A band-filling lower bound for the infinite-U Hubbard model on the Kekulé honeycomb lattice at n = 5/12

Spin-½ electrons move on an infinite two-dimensional lattice with sites A, B, C, D, E and F in each cell, and the operators c are projected so that no site is doubly occupied. Each cell's bonds, with the far end's cell offset in brackets, are of two types:
  α (in hexagons): A–B, A–F, B–C, C–D, D–E, E–F, with t = 1
  β (between hexagons): A–D(1,0), B–E(0,1), F–C(1,−1), with t = 0.7
Each site has three bonds.

  H = −Σ_bonds t T_ij,

with T_ij = Σ_σ (c†_iσ c_jσ + h.c.) and n_i = n_i↑ + n_i↓. There are n = 5/12 electrons per site, or 5/2 per cell, and e is the ground-state energy per site. How well does Pauli's principle for the projected operators bound e?

Bounds are rounded outwards (lower ones down, upper ones up), and a tiny safety margin can shift even round values. Gaps and percentages come from the printed numbers.

All sites are equivalent, so a ground state averaged over lattice symmetries and spin rotations has ⟨n_iσ⟩ = 5/24. The projected operators obey {c_iσ, c†_jσ} = δ_ij (1 − n_i,−σ), so a level ε of the hopping matrix holds at most 19/24 of an electron of each spin. For any μ,
  e ≥ (5/12)μ + 2 avg f(ε), with f = min(0, τ) and τ = (19/24)(ε − μ),
where avg is the mean over the levels.

At wave vector k the levels solve ε⁶ − 7.47ε⁴ + (12.6603 − 3.78 cos k₁ − 3.78 cos k₂ − 3.78 cos(k₁ − k₂))ε² − 6.959649 + 3.2802 cos k₁ + 3.2802 cos k₂ − 0.98 cos(k₁ + k₂) + 3.2802 cos(k₁ − k₂) − 0.98 cos(2k₁ − k₂) − 0.98 cos(k₁ − 2k₂) = 0. Let w sum the products of t over the walks of j steps from A to each site. By j:
    1: 1 on B, F; 0.7 on D(1,0). Σw² = 2.49.
    2: 2.49 on A; 1 on C, E; 0.7 on E(0,1), C(1,−1), C(1,0), E(1,0). Σw² = 10.1601.
    3: 3.98 on B, F; 3.143 on D(1,0); 2 on D; 1.19 on F(0,1), B(1,−1); 0.7 on F(−1,1), B(0,−1), D(0,1), D(1,−1), B(1,0), F(1,0). Σw² = 51.331449.
    4: 10.1601 on A; 6.47 on C, E; 4.676 on E(0,1), C(1,−1), C(1,0), E(1,0); 1.4 on A(−1,0), A(1,0); 1.19 on A(−1,1), A(0,−1), A(0,1), A(1,−1); 0.7 on E(−1,1), C(0,−1), C(0,1), E(1,−1); 0.49 on E(1,1), C(2,−1). Σw² ≈ 286.43.
The moment M_j = avg ε^j is (−1)^j w at the start, and M_2j = Σw². So M_2 = 2.49, M_4 = 10.1601, M_6 = 51.331449 and M_8 ≈ 286.43, and odd ones vanish. Numbers marked ≈ are rounded from exact fractions, which the later steps use.

A site's |t| add up to 2.7, so x = ε/2.7 lies in [−1, 1], and any polynomial p(x) ≤ f there gives a bound. It suffices that p ≤ 0 and p ≤ τ, which exact root isolation confirms. The mean of x^j is M_j/2.7^j, shown rounded where it is long.
  μ = −0.8: τ = (19/24)ε + 19/30, p = −0.815x² + 0.586x − 0.106, and −1/3 + 2(−0.106 − 0.815 × 83/243) gives e ≥ −1.1021.
  μ = −1.5: τ = (19/24)ε + 1.1875, p = −0.474x⁴ + 0.578x³ − 0.103x² − 0.045x − 0.003, and −0.625 + 2(−0.003 − 0.103 × 83/243 − 0.474 × 0.191180) gives e ≥ −0.8827.
  μ = −1.4: τ = (19/24)ε + 133/120, p = 0.936x⁶ − 0.311x⁵ − 1.637x⁴ + 0.931x³ + 0.206x² − 0.105x − 0.021, and −7/12 + 2(−0.021 + 0.206 × 83/243 − 1.637 × 0.191180 + 0.936 × 0.132495) gives e ≥ −0.8626.
For the last, with each entry rounded from its exact value:
ε | τ | f | p
−2.7 | −1.029 | −1.029 | −1.031
−2.025 | −0.495 | −0.495 | −0.497
−1.35 | 0.040 | 0 | −0.111
−0.675 | 0.574 | 0 | −0.002
0 | 1.108 | 0 | −0.021
0.675 | 1.643 | 0 | −0.026
1.35 | 2.177 | 0 | −0.003
2.025 | 2.711 | 0 | −0.016
2.7 | 3.246 | 0 | −0.001

Upper bounds come from trial states. Uncorrelated sites, filled at random, have energy 0. A Fermi sea with one fixed spin direction on each site (a net spin of 0.21 per site) gives e ≤ −0.6709. Separate strips holding 8/9 of the bonds, in matrix-product states of bond dimension 50, give e ≤ −0.6610. A gap is the distance from a lower bound to −0.6709, relative to the energy 0.6709 gained over the uncorrelated sites.

Higher degrees use longer walks:
highest degree allowed | μ | lower bound | gap | seconds
2 | −0.8 | −1.1021 | 64% | 0.1
4 | −1.5 | −0.8827 | 32% | 0.1
6 | −1.4 | −0.8626 | 29% | 0.1
8 | −1.31 | −0.8444 | 26% | 0.1
12 | −1.29 | −0.8258 | 23% | 0.2
16 | −1.3 | −0.8215 | 22% | 0.2
24 | −1.28 | −0.8165 | 22% | 0.3

Without the projection, the degree-24 bound on the free band is −0.8786, a gap of 31%. The table's last row closes 30% of that.

Anderson's bound instead spreads one cell of H − μN over equivalent terms of an operator h on the sites A00 B00 C00 D01 E01 F01, numbered from 1, and takes its lowest level over all particle numbers. Sites are named by position, so B10 is site B of cell (1,0). The best weights, at μ = −0.42, round to
  h = −6(T_12 + T_23 + T_45 + T_56)/4 − 2.1 T_25 + 0.36(n_1 + n_3 + n_4 + n_6)/4 + 2.16(n_2 + n_5)/2.
With 0, 1, 2, … electrons the lowest levels are about 0.00, −2.66, −3.777, −3.774, −3.55, −1.74, 2.52. The proved minimum gives e ≥ [−3.7775 − 0.42 × 2.5]/6 ≥ −0.8046. A separate certificate, not shown, has less rounded coefficients, and its own minimum over all particle numbers gives −0.8043.
Below, n varies, and new upper bounds are from mean-field states.
n | no projection | degree 24 | cluster | upper bound
1/8 | −0.3151 | −0.3135 | −0.3376 | −0.2910
1/4 | −0.5852 | −0.5735 | −0.6102 | −0.4958
5/12 | −0.8786 | −0.8165 | −0.8043 | −0.6709
1/2 | −0.9970 | −0.8961 | −0.8273 | −0.7226
3/4 | −1.2770 | −0.8257 | −0.6102 | −0.4958
7/8 | −1.3797 | −0.5175 | −0.3376 | −0.2910
The cluster beats the degree-24 bound at n = 5/12, 1/2, 3/4 and 7/8.

Result: −0.8043 ≤ e ≤ −0.6709, a gap of 20%. The lower bound comes from the separate certificate for the cluster.